Is there a complete gap above band 4 of a simple cubic lattice with space group Pn3̄?

An atom in the infinite continuum has H = −∇² + V with

V = −5 cos x cos y cos z + 0.8 [cos(3x + y) − cos(3x − y) + cyclic].

Lengths are in units of a/2π and energies of (2πħ/a)²/2m, for a cube of side a. Reciprocal vectors G = (h, j, l) have integer entries, and |G|² = h² + j² + l². Bound Δ = min E₅(k) − max E₄(k), over the whole Brillouin zone of the primitive cell. “+ cyclic” adds the two images, under x → y → z → x, of all the terms before it in its sum.

Bounds are rounded outwards (lower ones down, upper ones up), and squared distances are rounded up. Percentages and bounds on Δ come from the printed numbers, unless marked “before rounding” or “by slope”.

Term by term V ≥ −(5×1 + 0.8×6) = −9.8, and subdividing the cell proves V ≥ v = −5.7. Treated as separate oscillators (uncertified), the wells give no gap above band 4, to the digits shown.

well at (in units of π) | per primitive cell | V | curvatures κ | quanta √(2κ) | lowest level
(0.15, 0.15, 0.15) | 8 | −5.69 | 7.31, 12.3, 12.3 | 3.82, 4.96, 4.96 | 1.18
(0.20, 1/2, 3/2) | 12 | −4.06 | 7.85, 14.8, 18.0 | 3.96, 5.44, 6.00 | 3.64
(0.25, 0.25, 0.75) | 8 | −0.64 | 1.86, 1.86, 14.6 | 1.93, 1.93, 5.40 | 3.99

Symmetry and time reversal leave 1/24 of the zone, a polyhedron with corners Γ = (0, 0, 0), X = (1/2, 0, 0), M = (1/2, 1/2, 0), M′ = (1/2, 0, 1/2) and R = (1/2, 1/2, 1/2), where |k|² ≤ 3/4. Plane waves up to a cutoff give upper bounds. On the rest H(k) ≥ d(G) = (|G| − |k|max)² − 5.7. If every d exceeds 0.6, subtracting Σ V|G⟩⟨G|V/(d − 0.6) over them (Schur) gives a lower matrix, whose levels below 0.6 are lower bounds at every k. Where a coarse search puts the edges, the two matrices give:

G² up to | waves | least d | E₄ at X | E₅ at Γ
3 | 27 | (√4 − 0.866)² − 5.7 ≈ −4.4 | ≤ −0.24, no lower bound | ≤ 1.01, no lower bound
6 | 81 | (√8 − 0.866)² − 5.7 ≈ −1.8 | ≤ −0.78, no lower bound | ≤ 0.51, no lower bound
10 | 147 | (√11 − 0.866)² − 5.7 ≈ 0.3 | ≤ −0.88, no lower bound | ≤ 0.36, no lower bound
16 | 257 | (√17 − 0.866)² − 5.7 ≈ 4.9 | [−1.026, −0.938] | [0.192, 0.293]
22 | 461 | (√24 − 0.866)² − 5.7 ≈ 10.6 | [−0.9690, −0.9620] | [0.257, 0.268]

With 461 waves, the symmetry points and corners show that Δ ≤ 0.27 + 0.97 = 1.24:

k | levels for V = 0 | lower bands, roughly | E₄ | E₅
Γ | 0, 1 (×6) | −1.2, −1.0, −1.0 | [−0.98, −0.96] | [0.25, 0.27]
X | 1/4 (×2), 5/4 (×8) | −1.1, −1.1, −1.0 | [−0.97, −0.96] | [0.49, 0.51]
M | 1/2 (×4), 3/2 (×8) | −1.0, −1.0, −1.0 | [−1.05, −1.03] | [0.50, 0.52]
R | 3/4 (×8) | −1.0, −1.0, −1.0 | [−1.04, −1.03] | [0.27, 0.29]

In between, use that H(k) − |k|² is affine in k. Cut the domain into eight cells and freeze the four lowest states of each centre. Their top Ritz value is at least E₄ and convex in k, so the corners prove E₄ ≤ −0.84:

corners (worst 6 cells) | top Ritz value there
(1/4, 0, 1/4), X, M′, (1/4, 1/4, 1/4) | −0.94, −0.84, −0.92, −0.92
(1/4, 1/4, 0), X, M, (1/4, 1/4, 1/4) | −0.94, −0.84, −0.92, −0.92
Γ, X, (1/4, 0, 1/4), (1/4, 1/4, 1/4) | −0.84, −0.86, −0.94, −0.93
Γ, X, (1/4, 1/4, 0), (1/4, 1/4, 1/4) | −0.84, −0.86, −0.94, −0.93
(1/4, 1/4, 1/4), X, M, (1/2, 1/4, 1/4) | −0.93, −0.85, −0.92, −0.97
(1/4, 1/4, 1/4), X, M′, (1/2, 1/4, 1/4) | −0.93, −0.85, −0.92, −0.97

For E₅, cut the domain afresh, and in each cell add to the lower matrix a large multiple of the projector on the centre's four lowest states. That has rank four, so the least eigenvalue μ is still at most E₅. For any point c, μ − |k − c|² is concave in k, so its least value at the corners bounds the whole cell. With rounded entries this gives E₅ ≥ 0.19:

corners (worst 6 cells) | μ there | c | squared distance to c | least difference
Γ, X, (1/4, 0, 1/4), (1/4, 1/4, 1/4) | 0.20, 0.45, 0.36, 0.35 | (0.03, 0.03, 0.03) | 0.01, 0.23, 0.10, 0.15 | 0.19
Γ, X, (1/4, 1/4, 0), (1/4, 1/4, 1/4) | 0.20, 0.45, 0.36, 0.35 | (0.03, 0.03, 0.03) | 0.01, 0.23, 0.10, 0.15 | 0.19
(1/4, 1/4, 1/4), (1/2, 1/4, 1/4), M, R | 0.35, 0.36, 0.46, 0.21 | (0.47, 0.47, 0.47) | 0.15, 0.10, 0.23, 0.01 | 0.20
(1/4, 1/4, 1/4), (1/2, 1/4, 1/4), M′, R | 0.35, 0.36, 0.46, 0.21 | (0.47, 0.47, 0.47) | 0.15, 0.10, 0.23, 0.01 | 0.20
(1/4, 0, 1/4), X, M′, (1/4, 1/4, 1/4) | 0.36, 0.43, 0.43, 0.33 | (0.34, 0.16, 0.25) | 0.04, 0.12, 0.12, 0.02 | 0.31
(1/4, 1/4, 0), X, M, (1/4, 1/4, 1/4) | 0.36, 0.42, 0.43, 0.33 | (0.34, 0.24, 0.16) | 0.04, 0.11, 0.12, 0.02 | 0.31

Conversely, E₄ ≥ −0.969 at X and E₅ ≤ 0.268 at Γ, so Δ ≤ 1.237. The slack is the distance to that, as a share of its size. Now bisect the worst cell repeatedly, each half keeping its parent's bound if that is better. Here the corner values and distances aren't rounded. For comparison, the last column uses only that √(E + 5.7) has slope at most 1 in k, with at least as many cells.

cells | max E₄ ≤ | min E₅ ≥ | Δ ≥ | slack | time | Δ ≥, by slope
2 + 2 | −0.71 | −0.05 | 0.66 | 47% | 0.5 s | −2.95
8 + 8 | −0.84 | 0.20 | 1.04 | 16% | 2.5 s | −1.35
40 + 40 | −0.927 | 0.257 | 1.184 | 4.3% | 12 s | −0.38
200 + 40 | −0.955 | 0.257 | 1.212 | 2.0% | 19 s | 0.30

So 1.212 ≤ Δ ≤ 1.237, and the gap is complete. Before rounding, the cutoff's uncertainty in the two levels behind the upper bound makes up 73% of this interval. The cells that could still hold the edges are too spread out to locate them.

The same proof at other depths gives:

V scaled by | max E₄ | min E₅ | Δ
0.25 | [0.86, 0.87] | [0.83, 0.84] | [−0.04, −0.02]
0.5 | [0.33, 0.36] | [0.77, 0.80] | [0.41, 0.47]
0.75 | [−0.28, −0.26] | [0.59, 0.61] | [0.85, 0.89]
1 | [−0.969, −0.955] | [0.257, 0.268] | [1.212, 1.237]

The gap opens between 0.25 and 0.5 times this depth.